Two qubits with ZZ coupling, and two modes with transverse and rotating-wave coupling

With Pauli matrices X, Y, Z and untruncated oscillators a and b, in units of a's quantum,
H = 1.5(Z₁ + Z₂) + 0.5Z₁Z₂ + a†a + 1.5b†b + 0.5(X₁ + X₂)(a + a†) + [(0.4(X₁ + X₂) − 0.4i(Y₁ + Y₂))b† + h.c.].
Bound the ground energy E from below, by sums of squares and by constraints on the ground state's moments.

Bounds are rounded outwards (lower ones down, upper ones up). Gaps and percentages come from the printed numbers, unless stated otherwise.

H is real and commutes with Z₁Z₂(−1)^(a†a + b†b) and the relabelling (2 → 1, 1 → 2). A Ritz state with up to 10 quanta gives E ≤ −2.7731501, which is S ≈ 0.273 below the uncoupled level at −2.500. Dropping the squares A†A with A = 0.5(X₁ + X₂) + a and 1.5A†A with A = (4/15)(X₁ + X₂) − (4/15)i(Y₁ + Y₂) + b leaves −139/150 + (193/150)(Z₁ + Z₂) − (107/150)X₁X₂ − (16/75)Y₁Y₂ + 0.5Z₁Z₂, so E ≥ −3.0482, a gap of 1.0 S.

Any other squares A†A may be dropped too, if what remains acts on the qubits alone. Letting A combine a, a†, b, b† and qubit operators of the same symmetry gives −2.8002, closing 90% of that gap. Further terms in A, the best pair first, with the runners-up in brackets:
Z₁Z₂a and Z₁Z₂a†: −2.7830, 96% closed (in their place, the pair with X₁X₂a would reach about −2.7851 and that with Z₁Z₂b −2.7877).
X₁X₂a and X₁X₂a†: −2.7791, 98% closed (in their place, the pair with Y₁Y₂a would reach about −2.7791 and that with Z₁Z₂b −2.7806).
Z₁Z₂b and Z₁Z₂b†: −2.7773, 98% closed (in their place, the pair with (Z₁a + Z₂a) would reach about −2.7780 and that with X₁X₂b −2.7783).
(Z₁a + Z₂a) and (Z₁a† + Z₂a†): −2.7763, 99% closed (in their place, the pair with (i(X₁Y₂b + Y₁X₂b)) would reach about −2.7766 and that with (i(X₁Y₂a + Y₁X₂a)) −2.7768).

Pruned and rounded, such a certificate is H = R + Σ Qᵢⱼvᵢ†vⱼ, with Q positive semidefinite and given by its lower triangle:
v = (X₁ + X₂, i(Y₁ + Y₂), X₁Z₂ + Z₁X₂, i(Y₁Z₂ + Z₁Y₂), a, b, b†, Z₁Z₂a, Z₁Z₂a†),
Q = [0.155; −0.158, 0.176; 0.117, −0.146, 0.329; −0.116, 0.127, −0.348, 0.411; 0, 0, 0, 0, 0.001; 0.41, −0.375, 0.015, −0.01, 0, 1.481; −0.01, 0.025, −0.015, −0.01, 0, 0, 0.019; −0.026, −0.05, −0.156, 0.35, 0, −0.018, −0.113, 0.907; −0.026, 0.05, −0.156, 0.15, 0, 0.113, 0.018, 0, 0.092].
Expanding reproduces H's terms with oscillators, for example:
X₁a: 0.35 + 0.15 = 0.5
X₁b: 0.41 − 0.01 = 0.4
iY₁b: 0.375 + 0.025 = 0.4
a†a: 0.001 + 0.907 + 0.092 = 1
b†b: 1.481 + 0.019 = 1.5
iY₁a: 0.156 − 0.156 = 0
X₁Z₂a: −0.05 + 0.05 = 0
iY₁Z₂a: 0.026 − 0.026 = 0
X₁Z₂b: 0.015 − 0.015 = 0
iY₁Z₂b: 0.01 − 0.01 = 0
What remains is R = −2.253 − 0.548(X₁X₂ + Z₁Z₂) − 0.546Y₁Y₂, whose lowest eigenvalue gives E ≥ −2.803. This short version closes 89% of the first gap.

Allowing every A that is linear in the oscillators is the same as minimizing ⟨H⟩ over moments of degree 2 with all ⟨A†A⟩ ≥ 0, and gives −2.77383. An eigenstate also has ⟨[H, O]⟩ = 0, which that optimum violates. Of the most violated cases, these four gain most, with shares from unrounded bounds:
[H, X₁Z₂b] = −0.4Z₂ + 0.4(X₁X₂ − Z₁Z₂) − 0.4iX₁Y₂ + iY₁b − 1.5X₁Z₂b + 3iY₁Z₂b − i(X₁Y₂ab + X₁Y₂a†b) − 0.8(X₁X₂b² − X₁X₂b†b − Z₁Z₂b² + Z₁Z₂b†b) − 0.8i(X₁Y₂b² + X₁Y₂b†b) has the mean −0.017. Imposed alone, it closes 12% of what is left.
[H, iY₁b] = −0.4 − 0.4Z₁ − 0.4iY₁X₂ − 0.4Y₁Y₂ + 3X₁b − 1.5iY₁b + X₁Z₂b − Z₁ab − Z₁a†b − 0.8(Z₁b² + Z₁b†b) has the mean 0.017. Imposed alone, it closes 12% of what is left.
[H, X₁b] = −0.4 − 0.4Z₁ − 0.4X₁X₂ + 0.4iX₁Y₂ − 1.5X₁b + 3iY₁b + iY₁Z₂b + 0.8(Z₁b² − Z₁b†b) has the mean −0.011. Imposed alone, it closes 7.8% of what is left.
[H, iY₁Z₂b] = −0.4Z₂ + 0.4iY₁X₂ + 0.4(Y₁Y₂ − Z₁Z₂) + X₁b + 3X₁Z₂b − 1.5iY₁Z₂b + Y₁Y₂ab + Y₁Y₂a†b − Z₁Z₂ab − Z₁Z₂a†b − 0.8i(Y₁X₂b² − Y₁X₂b†b) + 0.8(Y₁Y₂b² + Y₁Y₂b†b − Z₁Z₂b² − Z₁Z₂b†b) has the mean 0.0096. Imposed alone, it closes 2.6% of what is left.
A ground state has ⟨O†[H, O]⟩ ≥ 0 as well, since O cannot lower its energy. The cases that limit the fourth moments are
O = a²: ⟨X₁a†²a + X₂a†²a + 2a†²a²⟩ ≤ 0.
O = ab: ⟨0.4(X₁a†b†a + X₂a†b†a) − 0.4i(Y₁a†b†a + Y₂a†b†a) + 0.5(X₁a†b†b + X₂a†b†b) + 2.5a†b†ab⟩ ≤ 0.
O = b²: ⟨0.8(X₁b†²b + X₂b†²b) − 0.8i(Y₁b†²b + Y₂b†²b) + 3b†²b²⟩ ≤ 0.

In the table O runs over the products whose commutator fits the degree, and ⟨Oᵢ†[H, Oⱼ]⟩ is a positive matrix. A row keeps the bound from a subset of its constraints if that came out higher.
constraints | moments | lower bound | gap/S | time
degree 2: squares | 46 | −2.77383 | 0.0025 | 10 ms
and [H, O] | 46 | −2.77356 | 0.0015 | 20 ms
and O†[H, O] | 46 | −2.77356 | 0.0015 | 50 ms
degree 4: squares alone | 197 | −2.77383 | 0.0025 | 0.1 s
and O†[H, O] for O = a², ab, b² | 197 | −2.773174 | 8.8e-5 | 90 ms
and [H, O] | 197 | −2.7731573 | 2.6e-5 | 0.1 s
and O†[H, O] | 197 | −2.7731573* | 2.6e-5 | 0.4 s
*Proved, but the solver was too inaccurate to tell whether these constraints give more.
Squares of degree 4 alone gain nothing, as their quartic terms cannot cancel. The solver's residuals are bounded with the ground state's ‖aᵏψ‖ ≤ 1 and ‖bᵏψ‖ ≤ (16/15)ᵏ, which follow from taking those powers for O. Maximizing ⟨H⟩ under the last row's constraints gives E ≤ −2.77304 with no trial state.

With ⟨H⟩ held below the Ritz bound, the sixth row encloses these moments of the equal mixture of ground states:
moment | first row's optimum (uncertified) | proved
⟨Z₁⟩ | −0.852 | [−0.8536, −0.8534]
⟨Z₁Z₂⟩ | 0.731 | [0.7345, 0.7349]
⟨X₁a⟩ | −0.376 | [−0.3730, −0.3727]
⟨X₁b⟩ | −0.114 | [−0.1133, −0.1130]
⟨iY₁b⟩ | 0.001 | [0.0027, 0.0028]
⟨a²⟩ | 0.376 | [0.3727, 0.3730]
⟨a†a⟩ | 0.276 | [0.2721, 0.2724]
⟨b†b⟩ | 0.049 | [0.0467, 0.0469]